Beyond T2 with three-electron density matrices: furazan (C₂H₂N₂O) with C1–H1 at 1.3 Å, (6e, 6o)

The model geometry is planar C2v, with these bond lengths in Å: C1–C2 1.42; C1–N2, C2–N1 1.30; each N–O 1.33; C1–H1, C2–H2 1.07. Angles: N2–C1–C2 108°, H1–C1–C2 130°. From there C1–H1 is set to 1.3 Å, the pieces moving rigidly. H is the Coulomb Hamiltonian of 6 electrons in the 6 natural orbitals of a ¹A′ CASSCF/6-31G solution, with 15 inner orbitals (14 a′, 1 a″) kept full. This finite model is defined by its integrals in double precision, and its lower bounds say nothing about the continuum.

Orbitals (Cs labels; main atomic weights):
1 (a′): σ(C1–H1); H1 1s 43%, C1 2p 39%
2 (a″): π(C–C, C–N); C2 2p 37%, C1 2p 35%
3 (a″): π(C–N); N2 2p 37%, N1 2p 36%
4 (a″): π*(C–N, N–O); N2 2p 32%, N1 2p 30%, C1 2p 15%
5 (a″): π*(C–C, C–N); C2 2p 37%, C1 2p 36%
6 (a′): σ*(C1–H1); H1 1s 56%, C1 2p 25%

The determinant Φ with occupations |222000⟩ lies at −260.3607 hartree. E is H's lowest singlet eigenvalue, in millihartree (mEh) from there, and −E will be called the correlation energy. How much of the gap that the two-electron conditions leave do the four three-electron conditions close, and which of them matter?

Energy bounds are rounded outwards (lower ones down, upper ones up). The gaps and percentages that follow come from the printed numbers.

⟨H⟩ is linear in the one- and two-electron density matrices (the moments), so its minimum under conditions that every state obeys is a lower bound, here certified in interval arithmetic. The minimizing moments are called the optimum. With annihilators a, occupations n = a†a and their total N, ⟨B†B⟩ ≥ 0 for any linear combination B of monomials aa (D), a†a† (Q) or a†a (G). For aaa (T1) or a†aa (T2), the three-electron terms cancel in ⟨B†B + BB†⟩ ≥ 0. The moments are spin-invariant, and obey the sum rules ⟨X(N − 6)⟩ = ⟨XS_z⟩ = 0 for X = 1 or a†a.

Full CI (95 ¹A′ functions) gives a state Ψ with the leading weights |222000⟩ 0.888, |211110⟩ 0.037, |220200⟩ 0.035, |022002⟩ 0.015, |202020⟩ 0.0089, |202200⟩ 0.0048. Ψ proves E ≤ −95.1887 and is numerically exact, so a lower bound's gap to that is its own slack. With two-electron moments alone:
conditions | E ≥ | gap | gap over −E | seconds
DQG | −102.29 | 7.1013 | 7.5% | 0.1
DQG+T1 | −96.178 | 0.9893 | 1.0% | 0.3
DQG+T1+T2 | −95.2765 | 0.0878 | 0.092% | 1.1

T1 and T2 each ask only that a sum of two squares be positive. With three-electron moments as further unknowns, each square can be held positive alone: ⟨B†B⟩ ≥ 0 for B of type aaa (D3) and a†a†a† (Q3), which add up to T1, and a†aa (E3) and a†a†a (F3), which add up to T2. The sum rules, now also with X = a†a†aa, tie the 20 electron triples to the 15 pairs. The unknowns grow from 204 to 1,579, and the new conditions are matrices of these sizes, by spatial symmetry.
operators | a′ | a″
D3, Q3, spin 1/2 | 34 | 36
D3, Q3, spin 3/2 | 12 | 8
E3, F3, spin 1/2 | 104 | 112
E3, F3, spin 3/2 | 46 | 44

Each line below adds some of them to DQG+T1+T2. An eigenvalue is the least value of a condition's mean square over B with coefficients of norm 1, and the last column has those below −10⁻⁵ of the conditions left out, at the optimum found. That optimum is uncertified. Its three-electron moments do not enter ⟨H⟩ and need not be unique, so one violated inequality can sometimes be mended at no cost, even where the whole condition cannot.
added | E ≥ | gap over −E | share of the DQG+T1+T2 gap closed | seconds | eigenvalues
D3 and Q3 | −95.2744 | 0.090% | 2.4% | 6.3 | E3 −0.0011, F3 −0.0012
E3 | −95.1978 | 0.0096% | 90% | 8.5 | D3 −0.00001, Q3 −0.00043, F3 −0.00051
F3 | −95.1975 | 0.0092% | 90% | 8.0 | D3 −0.00025, Q3 −0.00001, E3 −0.00031
E3 and F3 | −95.1904 | 0.0018% | 98% | 10 | –
all four | −95.1903 | 0.0017% | 98% | 12 | –

With D3 and Q3, the optimum violates F3, for example on orbitals 1 [σ(C1–H1)], 3 [π(C–N)] and 6 [σ*(C1–H1)]. Take B₁ = a†₃↑a†₆↑a₁↓ and B₂ = a†₁↑a†₃↑a₆↓.
rounded mean of | Ψ | optimum
B₁†B₁ = n₁↓(1−n₃↑)(1−n₆↑) = n₁↓ − n₁↓n₃↑ − n₁↓n₆↑ + n₁↓n₃↑n₆↑ | 0.05983 | 0.05976
B₂†B₂ = (1−n₁↑)(1−n₃↑)n₆↓ | 0.00106 | 0.00072
B₁†B₂ = (1−n₃↑)a†₁↑a†₁↓a₆↓a₆↑ | −0.00784 | −0.00777
In the last column the cross term's size exceeds the Cauchy–Schwarz limit √(0.05976×0.00072) = 0.00656. For B = B₁ + 6B₂, ⟨B†B⟩ = 0.05976 + 36×0.00072 − 12×0.00777 = −0.00756, against 0.00391 in Ψ. T2 lets this pass, because the optimum's ⟨BB†⟩ is about 32, which makes up for it. Imposing this 2×2 block alone gives E ≥ −95.2740, closing 0.5% of the gap of that rung.

The optima can be compared with Ψ. In this selection, n with no arrow counts both spins, and S is an orbital's spin.
rounded mean of | Ψ | all four | DQG+T1+T2 | DQG
n₁ | 1.964 | 1.964 | 1.963 | 1.960
n₂ | 1.928 | 1.928 | 1.928 | 1.921
n₃ | 1.877 | 1.877 | 1.877 | 1.874
n₄ | 0.125 | 0.125 | 0.125 | 0.126
n₅ | 0.071 | 0.071 | 0.071 | 0.079
n₆ | 0.036 | 0.036 | 0.036 | 0.040
a†₄↑a†₄↓a₃↓a₃↑ | −0.184 | −0.184 | −0.184 | −0.193
a†₆↑a†₆↓a₁↓a₁↑ | −0.126 | −0.126 | −0.126 | −0.131
a†₅↑a†₅↓a₂↓a₂↑ | −0.099 | −0.099 | −0.099 | −0.115
S₄·S₅ | −0.024 | −0.024 | −0.024 | −0.014
S₂·S₃ | −0.024 | −0.024 | −0.024 | −0.014

So −95.1903 ≤ E ≤ −95.1887. The three-electron conditions divide the gap by about 0.0878/0.0016 = 55, for 11 times the run time.